Size consistency of a 2-RDM bound: 5 electrons in 4 orbitals of CoCN⁺, far from one C–C π bond and one C–H σ bond of isoxazole with its C5–H8 bond stretched to 2.65 Å

A. CoCN⁺. It lies along z. Bond lengths in Å: C–N 1.17. We keep 5 electrons in 4 localized ROHF/def2-SVP orbitals of the doublet, and freeze the other 34. Filled in the mean field: 1 = dxy(Co), 2 = dyz(Co). Half filled: 3 = πy(C–N). Empty: 4 = πy*(C–N).

B. Isoxazole (C₃H₃NO, SMILES c1cnoc1, with its heavy atoms numbered from the left), with its C5–H8 bond stretched from 1.07 to 2.65 Å. Bond lengths in Å: C1–C5 1.36. We keep 4 electrons in 4 localized RHF/6-31G orbitals, and freeze the other 32. Filled in the mean field: 5 = σ(C5–H8), 6 = π(C1–C5). Empty: 7 = π*(C1–C5), 8 = σ*(C5–H8).

H = Σ h_pq E_pq + ½ Σ (pq|rs)(E_pq E_rs − δ_qr E_ps), where E_pq = a_p†a_q + b_p†b_q, and a and b annihilate up and down electrons. Our bounds are for this finite model, defined by these rounded integrals, with h_pq = h_qp, (pq|rs) = (qp|rs) = (rs|pq) and all others zero. All energies are in millihartree.
h11 = −3378, h22 = −3193, h33 = −1761, h44 = −1476, h55 = −1371, h66 = −1406, h77 = −1130, h88 = −1214, h23 = 396, h24 = 267, h34 = −259, h58 = −224, h67 = 105
(11|11) = 927, (11|22) = 774, (11|33) = 242, (11|44) = 263, (22|22) = 762, (22|33) = 271, (22|44) = 299, (33|33) = 539, (33|44) = 495, (44|44) = 535, (55|55) = 430, (55|66) = 266, (55|77) = 316, (55|88) = 433, (66|66) = 435, (66|77) = 423, (66|88) = 256, (77|77) = 468, (77|88) = 305, (88|88) = 468
(12|12) = 31, (13|13) = 3, (14|14) = 2, (23|23) = 63, (24|24) = 41, (34|34) = 135, (56|56) = 10, (57|57) = 22, (58|58) = 187, (67|67) = 113, (68|68) = 7, (78|78) = 16
(11|23) = −161, (11|24) = −104, (11|34) = 74, (22|23) = −147, (22|24) = −92, (22|34) = 77, (33|23) = 64, (33|24) = 15, (33|34) = −81, (44|23) = 60, (44|24) = 44, (44|34) = 2, (55|58) = 39, (55|67) = −72, (66|58) = 97, (66|67) = 26, (77|58) = 130, (77|67) = −31, (88|58) = −10, (88|67) = −68
(12|13) = −9, (12|14) = −7, (13|14) = 2, (23|24) = 41, (23|34) = −23, (24|34) = 24, (56|57) = −14, (56|68) = 8, (56|78) = −12, (57|68) = −11, (57|78) = 18, (58|67) = −45, (68|78) = −10

A and B are so far apart that they don't interact, but we treat them as one system, so N = 9. Does the error of a lower bound add over the two, and how cheaply can we bound the energy E of the lowest doublet to within 0.3, using no density matrix that covers a whole molecule? The variational 2-RDM (two-electron reduced density matrix) lower bound, or bootstrap, is a semidefinite program. Its unknowns are the one- and two-body moments (expectation values), and it minimizes ⟨H⟩ under conditions that the true state meets. The moments that it finds, the minimizer, need not be those of any state. They can be taken real, and averaged over spin rotations, the changes of orbitals' signs that leave H unchanged and a common phase of A's orbitals. For an open shell, averaging over rotations makes the program smaller but the bound weaker. We start with the sum rules ⟨N⟩ = 9, ⟨E_pq N⟩ = 9⟨E_pq⟩ and ⟨S²⟩ = ¾, and with ⟨O†O⟩ ≥ 0 for every O that removes two electrons (the P condition), adds two (Q) or moves one (G). At each step we try further conditions, going on to larger ones, up to a limit, if none gains much. We shortlist them by their results, and from that list keep the cheapest that meets the target, or else the cheapest that gains at least nine tenths as much as the best.

For orbital 1, say, α1 = a1†a1, β1 = b1†b1, α1′ = 1 − α1, n1 = E11, m1 = 2 − n1, q1 = n1 − 1, S1 is its spin, and z1, s1 and d1 project on zero, single and double occupation. A configuration lists the number of electrons in each orbital. The upper bound comes from a trial state, here the lowest doublet eigenvector, at −12981.900. Its main configurations, with their weights rounded down, are 22102200 75.8%, 22100202 16.4%, 21202200 2.1%, 22102020 1.6%, 22101111 0.85%, 22101201 0.55%. Numbers are computed in floating point unless they are called proved. Proved bounds are rounded outwards. Unproved energies and gains can be off by 1 in their last digit, as we round them so that they add up. Working uses the printed numbers, an expectation value given without working uses the unrounded moments, and a 0 may be a small number rounded.

The best way to share the electrons is A with 5 electrons and spin ½, at −9227.019, and B with 4 electrons and spin 0, at −3754.881. On each alone, P, Q and G leave gaps of 1.138 and 2.863, which add up to 4.001. H has no terms that link A and B, so equally good minimizers can differ in the moments that do, and a difference or violation there may cost no energy.

Step 1. P, Q and G give −12996.389, which leaves a gap of 14.489. We show a few of the moments, rounded, in units of 10⁻³. We mostly pick ones that differ a lot from the trial state's, or that a test below depends on.
moment | meaning | trial state | minimizer
q3 | excess electrons in πy(C–N) of A | 26 | 135
s3 | πy(C–N) of A singly occupied | 969 | 858
m5n7 | holes in σ(C5–H8) of B times electrons in π*(C1–C5) of B | 27 | 74
m6n8 | holes in π(C1–C5) of B times electrons in σ*(C5–H8) of B | 27 | 106
q3n4 | excess electrons in πy(C–N) of A times electrons in πy*(C–N) of A | −3 | −48
E43² | a pair from πy(C–N) of A to πy*(C–N) of A | −17 | −105
E85E76 | electrons from σ(C5–H8) of B to σ*(C5–H8) of B and from π(C1–C5) of B to π*(C1–C5) of B | 74 | 166
Against the trial state, the minimizer changes the terms of H that move no electrons by +19.27. Among the others, it saves most on moving a pair from πy(C–N) of A to πy*(C–N) of A (−11.95), then two electrons from σ(C5–H8) of B and π(C1–C5) of B to π*(C1–C5) of B and σ*(C5–H8) of B (−8.66), then an electron from πy(C–N) of A to πy*(C–N) of A (−6.54).

From the trial state to the minimizer, A's mean number of electrons goes 5.0000 → 5.1239, its variance 0.0000 → 0.0102 and its squared spin 0.7500 → 0.6486. A's energy changes by −50.448, and B's by +35.959.

At each step we separately build a bound on each molecule's own energy, and may reserve a numbered test for one of them, even if other kinds of test promise more. To find the other numbered tests, we scan thousands of simple inequalities at the minimizer, and pick a few that it breaks, favouring short ones with a large estimated gain. For contrast, we sometimes add one that it meets.

(1) X = α3 + β3 + α4 − 1 takes integer values, so X(X − 1) ≥ 0.
⟨½X(X − 1)⟩ = ⟨1 − α3 − β3 − α4 + α3β3 + α3α4 + β3α4⟩ = 1000 − 568 − 568 − 32 + 139 + 0 + 8 = −21, which is impossible. The trial state gives 0.9.

(2) X = m5 + m6 − n7 − n8, or 4 less the electrons in molecule B, takes integer values, so X² ≥ X.
⟨X⟩ = ⟨m5 + m6 − n7 − n8⟩ = 415 + 133 − 72 − 353 = 123
⟨X²⟩ = ⟨m5 + m6 + n7 + n8 + 2 z5 + 2 z6 + 2 d7 + 2 d8 + 2 m5m6 − 2 m5n7 − 2 m5n8 − 2 m6n7 − 2 m6n8 + 2 n7n8⟩ = 415 + 133 + 72 + 353 + 2(156) + 2(27) + 2(27) + 2(166) + 2(107) − 2(74) − 2(701) − 2(140) − 2(106) + 2(63) = 23
⟨½X(X − 1)⟩ = ½(23) − ½(123) = −50, which is impossible. The trial state gives 0.

Erdahl's T1 condition is ⟨O†O + OO†⟩ ≥ 0 for any sum O of products of three annihilators. The three-body terms cancel. T2 is like T1, but for products of a creator followed by two annihilators. Braces limit O to some orbitals. Three sets in braces give the orbitals for each of O's three factors. Doublet or quartet limits O to that spin. We can ask that a few orbitals have a positive reduced density matrix, with only the electron numbers and spins that the other orbitals can complete. Its higher moments are new unknowns, shared with any other condition on those orbitals.
A condition's cost is its number of Lagrange multipliers: one for an equation or inequality, and r(r + 1)/2 for each spin block with r rows, which makes 6304 for P, Q and G. Its least eigenvalue is that of its matrix at the current minimizer, in the moments' units, with a row for each distinct product of operators. Its gain is the rise in the bound when we add it and solve again. A density matrix has a row for each allowed state. Higher moments are chosen to make the least eigenvalue as large as possible, even where kept conditions share them.
We usually include T1 or T2 on one whole molecule, drawn at random. To search for good orbitals for another condition, we estimate the gains of many choices, solve with up to three of the most promising, and list the best. Other candidates may just take the orbitals of a numbered test. In all we solve with 13 conditions, and list 9.
condition | cost | least eigenvalue | gain
(1) alone | 1 | – | 5.703
doublet T1 on {3}{3}{4} | 1 | −21 | 5.703
(2) alone | 1 | – | 8.009
density matrix of {3,4} | 15 | −5.2 | 6.327
T2 on {6,7}†{5,8}{5,8} | 39 | −21 | 1.294
T2 on {3,4} | 39 | −2.1 | 0.042
quartet T2 on {5,6,7,8}†{5,7}{6,7} | 78 | −10 | 0.930
doublet T2 on {6,7}†{5,8}{5,6,7,8} | 300 | −21 | 1.743
T2 on {5,6,7,8} | 2380 | −23 | 4.362
We keep (2) alone, and the gap falls to 6.480.

Step 2. The unit is now 10⁻⁴.
moment | meaning | trial state | minimizer
d4 | πy*(C–N) of A doubly occupied | 45 | 113
S3·S4 | spin correlation of πy(C–N) of A and πy*(C–N) of A | −48 | −91
S3·S7 | spin correlation of πy(C–N) of A and π*(C1–C5) of B | 0 | −107
S3·S8 | spin correlation of πy(C–N) of A and σ*(C5–H8) of B | 0 | 177
E76² | a pair from π(C1–C5) of B to π*(C1–C5) of B | −2918 | −3205

A's mean number of electrons goes 5.0000 → 5.0085, its variance 0.0000 → 0.0084 and its squared spin 0.7500 → 0.7237. A's energy changes by −6.545, and B's by +0.065.

(3) An orbital that is empty or doubly occupied acts as a spin ½ (Anderson's pseudospin), which adding a pair flips. W = ¼[(n1 − 1)(n3 − 1) − (E13² + E31²)] is a product of the pseudospins of dxy(Co) of A and πy(C–N) of A. It is ¼ or −¾ if neither is singly occupied, and otherwise 0. So W ≤ ¼(1 − s3).
⟨¼(1 − s3) − W⟩ = ⟨¼ − ¼ q3 − ¼ s3 + ¼ m1q3 + ½ E31²⟩ = 2500 − ¼(501) − ¼(9471) + ¼(0) + ½(0) = 7, so it holds. The trial state gives 13.2.

(4) The spin of πy*(C–N) of A can't pair fully with dxy(Co) of A and πy(C–N) of A at once. They have spin j ≤ 1, and its product with a spin ½ is at least −(j + 1)/2. So S4·(S1 + S3) ≥ −s4.
⟨s4 + S1·S4 + S3·S4⟩ = 55 + 0 + (−91) = −36, which is impossible. The trial state gives 36.

(5) The spin of πy(C–N) of A can couple to πy*(C–N) of A only while that holds one electron, and S3·S4 is −¾ in a singlet and ¼ in a triplet. So S3·S4 ≥ −¾ s4.
⟨¾ s4 + S3·S4⟩ = ¾(55) + (−91) ≈ −50, which is impossible. The trial state gives 15.3.

The Brillouin conditions are ⟨[H, E_pq]⟩ = 0, which holds in any eigenstate.
We solve with 14 conditions, and list 11.
condition | cost | least eigenvalue | gain
density matrix of {3,4} | 15 | −14 | 1.323
doublet T1 on {4}{2,3}{2,3,4} | 21 | −67 | 2.687
Brillouin conditions | 28 | – | 0.000
(5) for every choice of orbitals | 56 | – | 0.728
density matrix of {1,3,4} | 105 | −3.6 | 1.323
T2 on {6,7}†{5,7}{5,8} | 126 | −108 | 1.464
(4) for every choice of orbitals | 168 | – | 0.324
T1 on {1,2,3,4} | 220 | −97 | 3.363
quartet T2 on {5,6,7,8} | 300 | −82 | 1.514
doublet T2 on {6,7}†{5,8}{5,6,7,8} | 300 | −123 | 2.004
T2 on {1,2,3,4} | 2380 | −140 | 2.825
We keep T1 on {1,2,3,4}, and the gap falls to 3.117.

Step 3.
moment | meaning | trial state | minimizer
m5n7 | holes in σ(C5–H8) of B times electrons in π*(C1–C5) of B | 272 | 542
S3·S6 | spin correlation of πy(C–N) of A and π(C1–C5) of B | 0 | −90
S3·S8 | spin correlation of πy(C–N) of A and σ*(C5–H8) of B | 0 | 107
S7·S8 | spin correlation of π*(C1–C5) of B and σ*(C5–H8) of B | −66 | −31
E76² | a pair from π(C1–C5) of B to π*(C1–C5) of B | −2918 | −3199

A's mean number of electrons goes 5.0000 → 5.0015, its variance 0.0000 → 0.0015 and its squared spin 0.7500 → 0.7486. A's energy changes by −0.535, and B's by −2.582.

(6) This tests the amplitude for moving two electrons from σ(C5–H8) of B and π*(C1–C5) of B to π(C1–C5) of B and σ*(C5–H8) of B with the T1 operators u = a5a7b8, v = a5b5a7 and w = a6a8b8, writing (u,v) for ⟨u†v + vu†⟩.
(u,u) = ⟨α5α7β8 + α5′α7′β8′⟩ = ⟨α5′ − α5′α7 − α5′β8 + α7β8⟩ = 1830 − 134 − 1795 + 118 = 19
(v,v) = ⟨α5β5α7 + α5′β5′α7′⟩ = ⟨α7 + α5′β5′ − α5′α7 − β5′α7⟩ = 301 + 1788 − 134 − 137 = 1818
(w,w) = ⟨α6α8β8 + α6′α8′β8′⟩ = ⟨α6′ − α6′α8 − α6′β8 + α8β8⟩ = 322 − 101 − 105 + 1778 = 1894
(u,v) = ⟨b8†b5α5′ − b8†b5α7⟩ = 232 − (−32) = 264
(u,w) = ⟨a6†a8†a7a5⟩ = 287
(v,w) = 0
For O = 7u − v − w, (O,O) = 49(19) + 1818 + 1894 − 14(264) − 14(287) + 2(0) = −3071, which is impossible. The trial state gives 473.

(7) Let F be the part of H on molecule B.
Diagonalizing it for each number of electrons and spin that can occur there, and rounding down to eighths, shows that F is at least: (0, 0) 0, (1, ½) −1529.875, (2, 0) −2571.125, (2, 1) −2602, (3, ½) −3291.125, (3, 3/2) −3240.375, (4, 0) −3755, (4, 1) −3709.75, (4, 2) −3477, (5, ½) −3706.625, (5, 3/2) −3507, (6, 0) −3294.875, (6, 1) −3248.375, (7, ½) −2475.875, (8, 0) −1155.
With X = n5 + n6 + n7 + n8 − 4 and T = S5 + S6 + S7 + S8, it follows that F ≥ L = −3755.125 − 343 X + 108 X² + 17 T². This is a subsystem constraint.
As plain numbers, the minimizer has ⟨F⟩ = −3757.46, ⟨X⟩ = −0.0015, ⟨X²⟩ = 0.0015 and ⟨T²⟩ = 0.0045, so ⟨F − L⟩ = −3757.46 + 3755.125 + 343(−0.0015) − 108(0.0015) − 17(0.0045) ≈ −3.09, which is impossible. The trial state gives 0.24.

We solve with 9 conditions, and list 7.
condition | cost | least eigenvalue | gain
(7) alone | 1 | – | 2.854
T1 on {5,6}{5,8}{7,8} | 88 | −84 | 1.182
doublet T2 on {6,7}†{5,8}{6,7} | 136 | −124 | 1.475
doublet T1 on {5,8}{5,7,8}{6,7,8} | 136 | −95 | 1.720
T1 on {5,6,7,8} | 220 | −95 | 2.445
T2 on {5,7,8}†{7}{5,6,7,8} | 276 | −62 | 1.584
quartet T2 on {5,6,7,8} | 300 | −83 | 1.544
We keep (7) alone, and the gap falls to 0.263.

In place of our additions, the density matrices of {1,2,3,4} and {5,6,7,8} would treat each molecule exactly, cost 1888 and leave 0.000. Since H conserves A's number of electrons, we could also fix it with further sum rules, and take the least of the bounds for all possible numbers. For those nearest the trial state's, P, Q and G alone then give −12315.656 for 4, −12986.160 for 5 and −12831.639 for 6.

T2′ extends T2 by letting each of its two squares add its own single annihilators, on any of the same orbitals, to O.
Our three additions cost 222, and meet the target. Leaving out each addition in turn would lose 0.000, 2.840 and 2.854. So (2), the costliest that the target can spare, could now be dropped, which would save 1 and leave a gap of 0.263. For comparison, P, Q and G would leave 1.427 with all of T1 at a cost of 15792, or 6.957 with all of T2′ at a cost of 164856.

For the member of the multiplet with Sz = S, which S₊ annihilates, instead of the average over rotations, P, Q and G alone would cost 18200 and leave an energy gap of 8.895.

For the conditions that we kept, the Lagrange multipliers write H as a constant plus terms with nonnegative expectation values (a sum-of-squares certificate, too long to print). Rounding them and the trial state, checking in exact arithmetic and rounding the result outwards proves −12982.164 ≤ E ≤ −12981.900.
Evaluating the certificate in the trial state shows where the remaining gap is, rounded so as to add up: 0.018 in G, 0.001 in T1 on {1,2,3,4} and 0.244 in (7). The other conditions have under 0.001 each.